Weighted Anderson clusters for the spin-(½, ½, 1, 1) Heisenberg polyacene strip

Each cell n ∈ ℤ has spins aₙ, bₙ, cₙ and dₙ of lengths ½, ½, 1 and 1 (ħ = 1), and

H = Σₙ [aₙ·cₙ + bₙ·dₙ + cₙ·aₙ₊₁ + dₙ·bₙ₊₁ + 0.5 aₙ·bₙ].

Bound the ground-state energy per cell, e, by sharing each coupling among its copies in a finite cluster, equally and then optimally.

Gaps and percentage ranges come from the printed, rounded bounds, and the ranges are rounded outwards (lower ends down, upper ends up).

If the translates of K add up to H, then e is at least K's lowest level. All bounds are verified and rounded outwards. On the consecutive sites c₁, d₁, a₂, b₂, c₂, d₂ (written c₁…d₂), equal shares give

K = a₂·c₂ + b₂·d₂ + c₁·a₂ + d₁·b₂ + (1/2) a₂·b₂.

The lowest sectors of K begin at −(5 + 2√97)/8 ≈ −3.0872 for total spin 0 (9 multiplets), −3.068 for 1 (21), −3.029 for 2 (21) and −2.967 for 3 (13). So e ≥ −3.088.

On b₁…d₂, equal shares give

K = a₂·c₂ + (1/2) (b₁·d₁ + b₂·d₂ + a₂·b₂) + c₁·a₂ + d₁·b₂.

The lowest sectors of K begin at −3.1885 for total spin ½ (30 multiplets), −3.161 for 3/2 (42), −3.111 for 5/2 (34) and −2.486 for 7/2 (18). So e ≥ −3.189.

The lowest multiplet has ⟨b₁·d₁⟩ = −0.96 and ⟨b₂·d₂⟩ = −0.53. To first order, moving part of a positive coupling to a copy with a higher mean raises the level. Optimizing and rounding gives

K = a₂·c₂ + 0.05 b₁·d₁ + 0.95 b₂·d₂ + c₁·a₂ + d₁·b₂ + 0.5 a₂·b₂.

The lowest sectors of K begin at −3.0785 for total spin ½, −3.047 for 3/2, −2.992 for 5/2 and −2.908 for 7/2. So e ≥ −3.079.

Matrix-product states of bond dimension χ give e ≤ −2.541 (χ = 2), −2.957 (χ = 4), −2.966 (χ = 8), −2.972 (χ = 16), −2.973 (χ = 32) and −2.974 (χ = 48). For 10 of the 20 clusters tried, picked by their results, the table has the lower bound with equal shares, that level's total spin, and the bound with optimized shares. A gap is the distance to −2.974 as a fraction of |e| ≈ 2.974.

cluster | spins | states | equal shares | total spin | gap | optimized | gap | time
a₁…b₂ | 6 | 144 | −4.013 | 0 | 35% | −4.013 | 35% | 0.02 s
b₁…c₂ | 6 | 216 | −3.520 | 3/2 | 18% | −3.520 | 18% | 0.01 s
d₁…a₃ | 6 | 216 | −3.520 | 3/2 | 18% | −3.520 | 18% | 0.01 s
c₁…d₂ | 6 | 324 | −3.088 | 0 | 3.8% | −3.088 | 3.8% | 0.01 s
b₁…d₂ | 7 | 648 | −3.189 | ½ | 7.2% | −3.079 | 3.5% | 0.04 s
a₁…d₂ | 8 | 1296 | −3.298 | 0 | 11% | −3.077 | 3.5% | 0.09 s
a₁…a₃ | 9 | 2592 | −3.362 | ½ | 13% | −3.068 | 3.2% | 0.2 s
c₁…c₃ | 9 | 3888 | −3.158 | 1 | 6.2% | −3.051 | 2.6% | 0.3 s
c₁…d₃ | 10 | 11664 | −3.037 | 0 | 2.1% | −3.032 | 2.0% | 0.4 s
a₁…c₃ | 11 | 15552 | −3.292 | 1 | 11% | −3.042 | 2.3% | 1 s

So −3.032 ≤ e ≤ −2.974. The lower bound comes from the row c₁…d₃, whose shares are listed below. The cluster a₁…b₂, which cuts c₀·a₁, d₀·b₁ on the left and a₂·c₂, b₂·d₂ on the right, leaves an optimized gap of 1.039, which is 9.1 times the 0.114 of c₁…d₂, which cuts a₁·c₁, b₁·d₁ on the left and c₂·a₃, d₂·b₃ on the right. On a₁…a₃ optimizing gains 0.294. With the rest kept equal, reweighting aₙ·cₙ, bₙ·dₙ and cₙ·aₙ₊₁ alone recovers 81% of the unrounded gain; aₙ·bₙ alone, 0.2% (separate gains need not add up).

On c₁…d₃, the rounded shares below, listed from left to right, prove e ≥ −3.032. At the optimum, some state of the lowest level gives all copies of a term one mean. The means are uncertified.

term | copies' means at equal shares | new shares | common mean at the optimum | trial state
aₙ·cₙ | −0.70, −0.77 | 0.53, 0.47 | −0.735 | −0.722
bₙ·dₙ | −0.70, −0.77 | 0.53, 0.47 | −0.735 | −0.722
cₙ·aₙ₊₁ | −0.77, −0.70 | 0.46, 0.54 | −0.735 | −0.722
dₙ·bₙ₊₁ | −0.77, −0.70 | 0.46, 0.54 | −0.735 | −0.722
aₙ·bₙ | −0.19, −0.19 | 0.25, 0.25 | −0.186 | −0.169

The classical energy is −2.125, so fluctuations deepen it by 39.9 to 42.7%. Linear spin-wave theory gives −2.9199, above [−3.032, −2.974].

With coupling J on aₙ·bₙ, the cluster b₁…d₂ has these rounded best shares. The upper bounds use χ ≤ 16.

J | equal-share bound | shares of bₙ·dₙ | e ≥ | e ≤
0.25 | −3.152 | 0, 1 | −3.041 | −2.935
0.75 | −3.234 | 0.1, 0.9 | −3.131 | −3.018
1 | −3.287 | 0.1, 0.9 | −3.187 | −3.072
1.5 | −3.420 | 0.1, 0.9 | −3.320 | −3.205